3 bosons with linear and harmonic forces in 3D

In the 3D continuum (ħ = 1), 3 bosons have H = Σ pᵢ²/2 + Σ (rᵢⱼ + rᵢⱼ²/10), with 3 pairs. Bound the lowest energy E at zero total momentum.

Final and intermediate bounds are rounded outwards (lower ones down, upper ones up), with their coefficients rounded in the safe direction. Gaps come from the printed numbers.

1. Hall and Post's identity. At zero total momentum Σ pᵢ² = Σ (pᵢ − pⱼ)²/3, so H is 2/3 of a sum over pairs of h = −∇² + 3r/2 + 0.15r².

2. A Coulomb envelope. Positive powers of r are convex in 1/r, so they lie above their tangents, and −∇² − g/r ≥ −g²/(2ℓ + 2)² at angular momentum ℓ.
Touching at r = 1.03, h ≥ −∇² + 3.567405 − 1.9191681/r ≥ 3.567405 − 1.9191681²/4 ≥ 2.6466.
So E ≥ 2·2.6466 ≥ 5.293.

3. Local energies. If φu > 0 and Q = r(h − ε)(φu)/φ ≥ 0, then h ≥ ε at that angular momentum, by Barta's inequality. The polynomial u is the series solution of Q = 0, cut off and rounded down.
ε = 3.18, φ = exp(−1.1r − 0.15r²): Q = −ru″ − (2 − 2.2r − 0.6r²)u′ + (2.2 − 3.49r + 0.84r² + 0.06r³)u.
Then u = 1 + 1.1r gives Q ≥ 1.35r − 2.34r² + 0.984r³ + 0.066r⁴ ≥ r(r − 1.08)²(1.126 + 0.066r), term by term.
ε = 3.29, φ = exp(−1.5r − 0.15r²): Q = −ru″ − (2 − 3r − 0.6r²)u′ + (3 − 4.64r + 0.6r² + 0.06r³)u.
Then u = 1 + 1.5r + 0.72r² gives Q ≥ 0.04r + 1.02r² − 1.52r³ + 0.522r⁴ + 0.0432r⁵ ≥ r²(r − 1.26)²(0.6308 + 0.0432r), term by term.
ε = 3.343, φ = exp(−1.8r − 0.15r²): Q = −ru″ − (2 − 3.6r − 0.6r²)u′ + (3.6 − 5.683r + 0.42r² + 0.06r³)u.
Then u = 1 + 1.8r + 1.212r² + 0.3633r³ gives Q ≥ 0.005r + 0.0006r² + 0.61412r³ − 0.79366r⁴ + 0.22530r⁵ + 0.021798r⁶ ≥ r³(r − 1.455)²(0.28873 + 0.021798r), term by term.
ε = 3.353, φ = exp(−2r − 0.15r²): Q = −ru″ − (2 − 4r − 0.6r²)u′ + (4 − 6.453r + 0.3r² + 0.06r³)u.
Then u = 1 + 2r + 1.591r² + 0.6405r³ + 0.1275r⁴ gives Q ≥ 0.001r + 0.000477r³ + 0.16705r⁴ − 0.22915r⁵ + 0.07668r⁶ + 0.00765r⁷ ≥ r⁴(r − 1.3)²(0.0965 + 0.00765r), term by term.
The first polynomial gives E ≥ 2·3.18 = 6.36, and the last E ≥ 2·3.353 = 6.706.

4. A trial state. With all 3 in exp(−r²/2), the relative motion has the oscillator energy 3, half of it kinetic, and Σ⟨rᵢⱼ⟩ = 3·2√(2/π) ≤ 4.7874 and Σ⟨rᵢⱼ²⟩ = 3·3 = 9.

5. The upper bound. Stretching that state by t gives ⟨H⟩ ≤ 3/(2t²) + 4.7874t + 0.9t². At t = 0.79, E ≤ 6.748.

Result: 6.706 ≤ E ≤ 6.748. Relative to the trial state's kinetic energy, (3/2)/0.79² ≈ 2.40, the gaps are 60.6% (Coulomb envelope), 16.2% (first polynomial) and 1.75% (last polynomial). The pair's numerical solution, which guided each ε, would give 6.735 (uncertified).

Second case. 3 bosons have H = Σ pᵢ²/2 + Σ (rᵢⱼ + rᵢⱼ²), with 3 pairs.

1. Hall and Post's identity. At zero total momentum Σ pᵢ² = Σ (pᵢ − pⱼ)²/3, so H is 2/3 of a sum over pairs of h = −∇² + 3r/2 + 3r²/2.

2. A Coulomb envelope.
Touching at r = 0.8, h ≥ −∇² + 5.28 − 2.496/r ≥ 5.28 − 2.496²/4 ≥ 3.7224.
So E ≥ 2·3.7224 ≥ 7.444.

3. Local energies.
ε = 4.98, φ = exp(−r − 0.48r²): Q = −ru″ − (2 − 2r − 1.92r²)u′ + (2 − 3.1r − 0.42r² + 0.5784r³)u.
Then u = 1 + r gives Q ≥ 0.9r − 1.6r² + 0.158r³ + 0.578r⁴ ≥ r(r − 0.874)²(1.168 + 0.578r), term by term.
ε = 5.07, φ = exp(−1.4r − 0.48r²): Q = −ru″ − (2 − 2.8r − 1.92r²)u′ + (2.8 − 4.15r − 1.188r² + 0.5784r³)u.
Then u = 1 + 1.4r + 0.615r² gives Q ≥ 0.856r² − 1.276r³ + 0.07914r⁴ + 0.3557r⁵ ≥ r²(r − 1.022)²(0.80619 + 0.3557r), term by term.
ε = 5.104, φ = exp(−1.7r − 0.48r²): Q = −ru″ − (2 − 3.4r − 1.92r²)u′ + (3.4 − 5.114r − 1.764r² + 0.5784r³)u.
Then u = 1 + 1.7r + 1.074r² + 0.3134r³ gives Q ≥ 0.002r + 0.0002r² + 0.47356r³ − 0.70880r⁴ + 0.068364r⁵ + 0.18127r⁶ ≥ r³(r − 1.03)²(0.4417 + 0.18127r), term by term.
ε = 5.119, φ = exp(−2r − 0.48r²): Q = −ru″ − (2 − 4r − 1.92r²)u′ + (4 − 6.239r − 2.34r² + 0.5784r³)u.
Then u = 1 + 2r + 1.626r² + 0.7111r³ + 0.1687r⁴ gives Q ≥ 0.005r + 0.0008r² + 0.001226r³ + 0.38534r⁴ − 0.48040r⁵ + 0.016542r⁶ + 0.097576r⁷ ≥ r⁴(r − 1.226)²(0.25579 + 0.097576r), term by term.
The first polynomial gives E ≥ 2·4.98 = 9.96, and the last E ≥ 2·5.119 = 10.238.

4. A trial state. As in the last case.

5. The upper bound. Stretching that state by t gives ⟨H⟩ ≤ 3/(2t²) + 4.7874t + 9t². At t = 0.58, E ≤ 10.264.

Result: 10.238 ≤ E ≤ 10.264. Relative to the trial state's kinetic energy, (3/2)/0.58² ≈ 4.46, the gaps are 63.2% (Coulomb envelope), 6.8% (first polynomial) and 0.58% (last polynomial). The pair's numerical solution would give 10.260 (uncertified).